Three biased qubits on a chain with antisymmetric exchange, and one mode with transverse coupling

With Pauli matrices X, Y, Z and an untruncated oscillator a, in units of a's quantum,
H = 0.5(X₁ + X₂ + X₃) + 0.25(Z₁ + Z₂ + Z₃) − 0.5(X₁Z₂ − Z₁X₂ + X₂Z₃ − Z₂X₃) + a†a + (0.3(X₁ + X₃) − 0.6X₂)(a + a†).
Bound the ground energy E from below, by sums of squares and by constraints on the ground state's moments.

Bounds are rounded outwards (lower ones down, upper ones up). Gaps and percentages come from the printed numbers, unless stated otherwise.

H is real. A Ritz state with up to 12 quanta gives E ≤ −2.29594553, which is S ≈ 0.140 below the uncoupled level at −2.156. Dropping the square A†A with A = 0.3(X₁ + X₃) − 0.6X₂ + a leaves −0.54 + 0.5(X₁ + X₂ + X₃) + 0.25(Z₁ + Z₂ + Z₃) + 0.36(X₁X₂ + X₂X₃) − 0.5(X₁Z₂ − Z₁X₂ + X₂Z₃ − Z₂X₃) − 0.18X₁X₃, so E ≥ −2.4526, a gap of 1.1 S.

Any other squares A†A may be dropped too, if what remains acts on the qubits alone. Letting A combine a, a† and qubit operators of the same symmetry gives −2.3096, closing 91% of that gap. Further terms in A, the best pair first, with the runners-up in brackets:
X₁Z₂a and X₁Z₂a†: −2.2998, 98% closed (in their place, the pair with Z₂a would reach about −2.3006 and that with Y₁Y₂a −2.3011).
iY₂X₃a and iY₂X₃a†: −2.2979, 99% closed (in their place, the pair with X₁X₂X₃a would reach about −2.2979 and that with iY₂a −2.2980).
iX₁X₂Y₃a and iX₁X₂Y₃a†: −2.2971, 99% closed (in their place, the pair with Z₃a would reach about −2.2971 and that with Z₁X₂Z₃a −2.2971).

Allowing every A that is linear in the oscillator is the same as minimizing ⟨H⟩ over moments of degree 2 with all ⟨A†A⟩ ≥ 0, and gives −2.2959528. An eigenstate also has ⟨[H, O]⟩ = 0, which that optimum violates. Of the most violated cases, these four gain most, with shares from unrounded bounds:
[H, X₁X₂X₃a²] = −0.6(X₁X₂a + X₂X₃a) + 1.2X₁X₃a + i(X₁Y₂a² − X₁Y₃a² + Y₁X₃a² − Y₂X₃a²) − 2X₁X₂X₃a² + 0.5i(X₁X₂Y₃a² + X₁Y₂X₃a² + Y₁X₂X₃a²) has the mean −9.9e-4. Imposed alone, it closes 1.2% of what is left.
[H, X₂X₃a²] = −0.6X₂a + 1.2X₃a − 0.6X₁X₂X₃a + i(Y₂a² − Y₃a²) − 2X₂X₃a² + 0.5i(X₂Y₃a² + Y₂X₃a²) − iX₁Y₂X₃a² has the mean 5.4e-4. Imposed alone, it closes under 1% of what is left.
[H, X₃a²] = −0.6a − 0.6X₁X₃a + 1.2X₂X₃a − 2X₃a² + 0.5iY₃a² − iX₂Y₃a² has the mean −4.8e-4. Imposed alone, it closes under 1% of what is left.
[H, X₁X₂a²] = 1.2X₁a − 0.6X₂a − 0.6X₁X₂X₃a + i(Y₁a² − Y₂a²) − 2X₁X₂a² + 0.5i(X₁Y₂a² + Y₁X₂a²) + iX₁Y₂X₃a² has the mean 4.4e-4. Imposed alone, it closes under 1% of what is left.
A ground state has ⟨O†[H, O]⟩ ≥ 0 as well, since O cannot lower its energy. One case limits the fourth moment:
O = a²: ⟨0.6(X₁a†²a + X₃a†²a) − 1.2X₂a†²a + 2a†²a²⟩ ≤ 0.

In the table O runs over the products whose commutator fits the degree, and ⟨Oᵢ†[H, Oⱼ]⟩ is a positive matrix. A row keeps the bound from a subset of its constraints if that came out higher.
constraints | moments | lower bound | gap/S | time
degree 2: squares | 199 | −2.2959528 | 5.2e-5 | 50 ms
and [H, O] | 199 | −2.29594566 | 9.3e-7 | 90 ms
and O†[H, O] | 199 | −2.29594555 | 1.4e-7 | 0.8 s
degree 4: squares alone | 491 | −2.2959528 | 5.2e-5 | 0.5 s
and O†[H, O] for O = a² | 491 | −2.2959517 | 4.4e-5 | 0.6 s
and [H, O] | 491 | −2.29594559 | 4.3e-7 | 0.9 s
and O†[H, O] | 491 | −2.29594555* | 1.4e-7 | 10 s
*Proved, but the solver was too inaccurate to tell whether these constraints give more.
Squares of degree 4 alone gain nothing, as their quartic terms cannot cancel. The solver's residuals are bounded with the ground state's ‖aᵏψ‖ ≤ 1.2ᵏ, which follows from taking those powers for O. Maximizing ⟨H⟩ under the last row's constraints gives E ≤ −2.29571 with no trial state.

With ⟨H⟩ held below the Ritz bound, the sixth row encloses these moments of the equal mixture of ground states:
moment | first row's optimum (uncertified) | proved
⟨X₁⟩ | −0.735 | [−0.7345, −0.7344]
⟨Z₁⟩ | 0.030 | [0.0300, 0.0302]
⟨X₂⟩ | 0.023 | [0.0235, 0.0238]
⟨Z₂⟩ | −0.447 | [−0.4469, −0.4468]
⟨X₃⟩ | −0.645 | [−0.6452, −0.6450]
⟨Z₃⟩ | −0.458 | [−0.4581, −0.4579]
⟨X₁Z₂⟩ | 0.604 | [0.6041, 0.6042]
⟨Z₁X₂⟩ | −0.646 | [−0.6465, −0.6464]
⟨X₂Z₃⟩ | 0.412 | [0.4120, 0.4121]